Bound states of a waveguide dead end with one lead

· · · A B C
· D E F · ↓
· · G H · ·
I J K L · ·

The lettered columns are 3, 3, 2, 2, 2 and 3 wide, and the rows, from the top, 2, 2, 2 and 2 high. The arrow continues its row or column to infinity. With hard walls, bound the eigenvalues λₙ of −∇² below the continuum.

Bounds are rounded outwards (lower ones down, upper ones up). Gaps and binding energies come from the printed numbers.

The lead is 3 wide, so the continuum's edge is π²/9 = 1.096623. Hersch's method gives each shared border its own number p, and adds p∫ψ² over that border to the energy on one side and −p∫ψ² on the other, which changes nothing in total. Each piece then separates into intervals with these Robin coefficients at their ends (∞ at walls), and λ₁ is at least the lowest piece's level. The table gives each interval's two coefficients and its ground state, with rounded constants and coordinates measured within the piece, and adds up the exact levels, each rounded down.

piece | x ends: ground state | y ends: ground state | level ≥
A | (∞, 1.28): sin(1.20x) | (−0.86, ∞): sinh(0.790(2−y)) | 1.428 − 0.625 = 0.803
B | (−1.28, 0.56): cosh(1.29(2−x) + 0.47) | (∞, ∞): sin(πy/2) | −1.654 + 2.467 = 0.813
C | (−0.56, ∞): sinh(0.510(3−x)) | (0.55, ∞): sin(1.03(2−y)) | −0.260 + 1.061 = 0.801
D | (∞, −1.29): sinh(1.29x) | (∞, ∞): sin(πy/2) | −1.662 + 2.467 = 0.805
E | (1.29, −0.11): sin(0.493x + 0.37) | (−0.06, ∞): sin(0.745(2−y)) | 0.243 + 0.555 = 0.798
F | (0.11, ∞): sin(0.850(2−x)) | (−0.24, 0.86): sin(0.270(2−y) + 0.30) | 0.722 + 0.072 = 0.794
G | (∞, 0.08): sin(0.833x) | (0.17, 0.06): cos(0.329y − 0.48) | 0.694 + 0.108 = 0.802
H | (−0.08, ∞): sin(0.731(2−x)) | (0.34, 0.24): cos(0.512y − 0.59) | 0.534 + 0.262 = 0.796
I | (∞, −1.29): sinh(1.29x) | (∞, ∞): sin(πy/2) | −1.662 + 2.467 = 0.805
J | (1.29, −1.29): exp(1.29x) | (∞, ∞): sin(πy/2) | −1.665 + 2.467 = 0.802
K | (1.29, 0.04): sin(0.601x + 0.44) | (∞, −0.17): sin(0.659y) | 0.360 + 0.434 = 0.794
L | (−0.04, ∞): sin(0.759(2−x)) | (∞, −0.34): sin(0.475y) | 0.576 + 0.225 = 0.801

The lead at C, with p = −0.55, has π²/9 − 0.55² ≥ 0.794. So λ₁ ≥ 0.794.

Cutting off a lead 1.5 widths down with a Robin wall of coefficient κ leaves a tail that costs at least its threshold minus κ². So λₙ is at least the smaller of that and the cut region's n-th level, which finite elements bound by Lehmann–Goerisch. The same functions, with tails that decay at the rate κ, give upper bounds. Binding is the edge minus the upper bound.

n | κ | lower | upper | binding/edge | gap/binding
1 | 0.511 | 0.835426 | 0.835432 | 23.8% | 0.0023%

Neumann cuts at the arrows' tails leave level 2 at or above 1.406, so exactly one level lies below the edge. The maps give the trial probabilities in percent (uncertified).

n = 1, with under 1% in the lead:
 ·  ·  · <1 <1 <1
 · <1 12 12  ·  ·
 ·  · 29 27  ·  ·
<1 <1 11  9  ·  ·